Contact forces on a line: energy bounds for ABCD with masses 2 : 1 : 1 : 1

Particles on a continuous line, at zero total momentum, have H = Σpᵢ²/2mᵢ − Σgᵢⱼ δ(xᵢ − xⱼ), with ħ = 1, masses m_A = 2, m_B = 1, m_C = 1 and m_D = 1, and couplings g_AB = 2, g_AC = 1, g_AD = 1, g_BC = 0, g_BD = 2 and g_CD = 3. Bound the bottom E of the spectrum of ABCD, and test its stability.

Bounds given as decimals are rounded outwards (lower ones down, upper ones up), and decimal values of ε down. Percentages come from the printed numbers.

Pairs. If the kinetic energy is shared out as Σaᵢⱼpᵢⱼ², with pᵢⱼ conjugate to xᵢ − xⱼ, each attractive pair contributes at least −g²/4a. With μ the reduced mass, the naive a = 1/(6μ) drops the pairs' overall motion, and Hall and Post's a = (mᵢ + mⱼ)/(2μΣm) does not. Their optimized version also mixes spectators' momenta into each pᵢⱼ (particles are numbered alphabetically). Percentages are gaps to the best upper bound, relative to its size.
The attractive pairs AB, AC, AD, BD and CD get a = (1/4, 1/4, 1/4, 1/3, 1/3) and E ≥ −4 − 1 − 1 − 3 − 27/4 = −63/4 (123%), or a = (9/20, 9/20, 9/20, 2/5, 2/5) and E ≥ −20/9 − 5/9 − 5/9 − 5/2 − 45/8 = −275/24 (62%). With p₁₂ = (p₁ − p₂)/2 + (14/93)p₃ + (8/93)p₄, p₁₃ = (p₁ − p₃)/2 + (23/111)p₂ − (1/222)p₄, p₁₄ = (p₁ − p₄)/2 + (10/97)p₂ − (15/194)p₃, p₂₄ = (p₂ − p₄)/2 + (2/113)p₁ − (43/226)p₃ and p₃₄ = (p₃ − p₄)/2 − (7/96)p₁ − (13/96)p₂, the shares can be a = (0.54024, 0.29855, 0.27318, 0.59286, 0.81874), rounded down, and E ≥ −8.039 (14%).

Orderings. Cut space into the orderings of the particles, and split each contact's g into shares y and y′ for the two orderings that meet there. In one ordering, give the particles numbers u that step up by y from left to right. Completing the squares |∂ᵢΨ + 2mᵢuᵢΨ|², with Σmu shifted to 0, absorbs those shares and leaves the energy ε = −2[Σmu² − (Σmu)²/Σm], so E ≥ min ε. One choice is y = g/2. Another is Barta's, 2mᵢuᵢ = −∂ᵢ ln ψ for ψ = exp(−Σκᵢⱼ|xᵢ − xⱼ|) with κ = μg, and then ε is ψ's local energy. Mirror images are counted together.
Here κ = 4/3 (AB), 2/3 (AC), 2/3 (AD), 0 (BC), 1 (BD) and 3/2 (CD).
ordering | ε for y = g/2 | 2mu from ψ | its ε
ABCD | −42/5 | −8/3, 1/3, −5/6, 19/6 | −259/36
ABDC | −88/5 | −8/3, 1/3, 1/6, 13/6 | −151/36
ACBD | −3 | −8/3, −5/6, 1/3, 19/6 | −259/36
ACDB | −72/5 | −8/3, −5/6, 7/6, 7/3 | −199/36
ADBC | −23/5 | −8/3, −11/6, 7/3, 13/6 | −307/36
ADCB | −42/5 | −8/3, −11/6, 13/6, 7/3 | −307/36
BACD | −48/5 | −7/3, 0, −5/6, 19/6 | −97/12
BADC | −48/5 | −7/3, 0, 1/6, 13/6 | −61/12
BCAD | −7/5 | −7/3, −13/6, 4/3, 19/6 | −379/36
BDAC | −23/5 | −7/3, −7/6, 4/3, 13/6 | −223/36
CABD | −8 | −13/6, −4/3, 1/3, 19/6 | −283/36
CBAD | −18/5 | −13/6, −7/3, 4/3, 19/6 | −379/36
Halving is limited by ABDC, where u = (0, 1, 2, 7/2) and E ≥ −2[69/4 − (13/2)²/5] = −88/5 (149%). Barta's choice is limited by BCAD, and gives E ≥ −379/36 (49%).

Best shares. Maximizing min ε, with y + y′ ≥ g at each contact, is a convex problem, whose solution is rounded here. The last column compares its multipliers with the orderings' probabilities in the best one-term trial state, each rounded so that they add up to 1.
ordering | y | ε | probability
ABCD | 0.935, −0.475, 1.816 | −7.142 | 0.082 / 0.085
ABDC | 0.812, 0.289, 1.184 | −7.137 | 0.088 / 0.106
ACBD | 0.382, 0.475, 1.412 | −7.136 | 0.061 / 0.064
ACDB | 0.183, 1.261, 0.588 | −7.140 | 0.073 / 0.080
ADBC | 0.036, 1.711, −0.021 | −7.140 | 0.072 / 0.067
ADCB | −0.038, 1.739, 0.021 | −7.137 | 0.071 / 0.067
BACD | 1.065, −0.146, 1.707 | −7.136 | 0.107 / 0.102
BADC | 1.188, 0.18, 1.293 | −7.141 | 0.115 / 0.128
BCAD | 0.096, 1.146, 1.038 | −7.138 | 0.074 / 0.064
BDAC | 0.85, 0.82, 0.817 | −7.139 | 0.093 / 0.096
CABD | 0.618, 0.706, 1.15 | −7.139 | 0.084 / 0.077
CBAD | −0.096, 1.294, 0.964 | −7.144 | 0.080 / 0.064
So E ≥ −7.144, and with six decimals in y, E ≥ −7.139 (0.93%, 0.08 s).

Upper bounds. The state exp(−Σ c × gap between neighbours) is continuous if each rate c depends only on the two groups that the gap separates, and an ordering then has weight Π1/c, as does its mirror image.
Barta's ψ has c = 8/3 (A|BCD), 7/3 (B|ACD), 13/6 (C|ABD), 19/6 (D|ABC), 7/3 (AB|CD), 7/2 (AC|BD) and 9/2 (AD|BC), and the weighted mean of its ε gives E ≤ −6.940. Rates (2.9, 2.4, 2.4, 3, 2.7, 3.6, 4.3) give −7.025, and a sum of six such terms gives −7.073 (5.5 s).

Result. The same method bounds the fragments, whose energies are the break-up thresholds. For the whole cluster, −7.139 ≤ E ≤ −7.073. The thresholds obey E(CD) + E(AB) ≥ −3.584, E(ACD) ≥ −3.554, E(ABD) ≥ −3.458 and E(BCD) ≥ −3.453, and the rest are no lower than the last, so ABCD is stable by at least 3.4.